One biased qubit and two modes with transverse and anisotropic coupling

With Pauli matrices X, Y, Z and untruncated oscillators a and b, in units of a's quantum,
H = 0.1X + 0.5Z + a†a + 1.5b†b + 0.5X(a + a†) + [(0.4X + 0.2iY)b† + h.c.].
Bound the ground energy E from below, by sums of squares and by constraints on the ground state's moments.

Bounds are rounded outwards (lower ones down, upper ones up). Gaps and percentages come from the printed numbers, unless stated otherwise.

H is real. A Ritz state with up to 8 quanta gives E ≤ −0.78100060, which is S ≈ 0.271 below the uncoupled level at −0.510. Dropping the squares A†A with A = 0.5X + a and 1.5A†A with A = (4/15)X + (2/15)iY + b leaves −23/60 + 0.1X + (91/150)Z, so E ≥ −0.9982, a gap of 0.80 S.

Any other squares A†A may be dropped too, if what remains acts on the qubit alone. Letting A combine a, a†, b, b† and qubit operators of the same symmetry gives −0.8079, closing 88% of that gap. Further terms in A, the best pair first, with the runners-up in brackets:
Za and Za†: −0.7904, 96% closed (in their place, the pair with Zb would reach about −0.7925 and that with Xa −0.8074).
Zb and Zb†: −0.7834, 99% closed (in their place, the pair with iYa would reach about −0.7889 and that with Xb −0.7896).

Pruned and rounded, such a certificate is H = R + Σ Qᵢⱼvᵢ†vⱼ, with Q positive semidefinite and given by its lower triangle:
v = (X, iY, Z, a, a†, b, b†, Za, Za†, Zb),
Q = [0.309; −0.264, 0.395; −0.044, 0.05, 0.016; 0.084, 0.032, 0.012, 0.246; 0.045, −0.046, −0.012, −0.005, 0.011; 0.179, 0.01, 0.022, 0.028, −0.005, 0.808; 0.102, −0.117, −0.022, 0, 0.02, 0, 0.044; −0.138, 0.297, −0.017, 0.014, −0.005, −0.111, −0.044, 0.721; −0.06, 0.074, 0.017, 0.005, −0.014, 0.029, −0.029, 0.005, 0.022; 0.073, 0.119, 0, 0.14, 0.015, 0, 0, −0.048, 0.005, 0.648].
Expanding reproduces H's terms with oscillators, for example:
Xa: 0.084 + 0.045 + 0.297 + 0.074 = 0.5
Xb: 0.179 + 0.102 + 0.119 = 0.4
iYb: −0.073 − 0.01 − 0.117 = −0.2
a†a: 0.246 + 0.011 + 0.721 + 0.022 = 1
b†b: 0.808 + 0.044 + 0.648 = 1.5
a: −0.017 + 0.017 = 0
iYa: 0.138 − 0.06 − 0.032 − 0.046 = 0
Za: 0.012 − 0.012 = 0
Zb: 0.022 − 0.022 = 0
a²: −0.005 + 0.005 = 0
What remains is R = −0.797, so E ≥ −0.797. This short version closes 93% of the first gap.

Allowing every A that is linear in the oscillators is the same as minimizing ⟨H⟩ over moments of degree 2 with all ⟨A†A⟩ ≥ 0, and gives −0.7824. An eigenstate also has ⟨[H, O]⟩ = 0, which that optimum violates. Of the most violated cases, these four gain most, with shares from unrounded bounds:
[H, Xa] = −0.5 − Xa + iYa − 0.4(Zab − Zb†a) has the mean 0.0091. Imposed alone, it closes 3.6% of what is left.
[H, iYa] = −0.5Z + Xa − iYa − 0.2Za − Za² − Za†a − 0.8(Zab + Zb†a) has the mean 0.010. Imposed alone, it closes 1.6% of what is left.
[H, Xb] = −0.4 + 0.2Z − 1.5Xb + iYb − 0.4(Zb² − Zb†b) has the mean 0.0061. Imposed alone, it closes 1.1% of what is left.
[H, iYb] = 0.2 − 0.4Z + Xb − 1.5iYb − 0.2Zb − Zab − Za†b − 0.8(Zb² + Zb†b) has the mean 0.0059. Imposed alone, it closes under 1% of what is left.
A ground state has ⟨O†[H, O]⟩ ≥ 0 as well, since O cannot lower its energy. The cases that limit the fourth moments are
O = a²: ⟨Xa†²a + 2a†²a²⟩ ≤ 0.
O = ab: ⟨0.4Xa†b†a + 0.2iYa†b†a + 0.5Xa†b†b + 2.5a†b†ab⟩ ≤ 0.
O = b²: ⟨0.8Xb†²b + 0.4iYb†²b + 3b†²b²⟩ ≤ 0.

In the table O runs over the products whose commutator fits the degree, and ⟨Oᵢ†[H, Oⱼ]⟩ is a positive matrix.
constraints | moments | lower bound | gap/S | time
degree 2: squares | 32 | −0.7824 | 0.0052 | 10 ms
and [H, O] | 32 | −0.78193 | 0.0034 | 10 ms
and O†[H, O] | 32 | −0.78193 | 0.0034 | 20 ms
degree 4: squares alone | 145 | −0.7824 | 0.0052 | 50 ms
and O†[H, O] for O = a², ab, b² | 145 | −0.7810075 | 2.5e-5 | 50 ms
and [H, O] | 145 | −0.7810049 | 1.6e-5 | 60 ms
and O†[H, O] | 145 | −0.78100062* | 7.4e-8 | 0.1 s
*Proved, but the solver was too inaccurate to tell whether these constraints give more.
Squares of degree 4 alone gain nothing, as their quartic terms cannot cancel. The solver's residuals are bounded with the ground state's ‖aᵏψ‖ ≤ 0.5ᵏ and ‖bᵏψ‖ ≤ 0.4ᵏ, which follow from taking those powers for O. Maximizing ⟨H⟩ under the last row's constraints gives E ≤ −0.7810005 with no trial state.

With ⟨H⟩ held below the Ritz bound, the sixth row encloses these moments of the equal mixture of ground states:
moment | first row's optimum (uncertified) | proved
⟨X⟩ | −0.266 | [−0.2693, −0.2691]
⟨Z⟩ | −0.761 | [−0.7627, −0.7626]
⟨Xa⟩ | −0.293 | [−0.2869, −0.2868]
⟨Xb⟩ | −0.235 | [−0.2326, −0.2325]
⟨iYb⟩ | 0.178 | [0.1784, 0.1785]
⟨a²⟩ | 0.146 | [0.1434, 0.1435]
⟨a†a⟩ | 0.093 | [0.0895, 0.0896]
⟨b†b⟩ | 0.056 | [0.0546, 0.0547]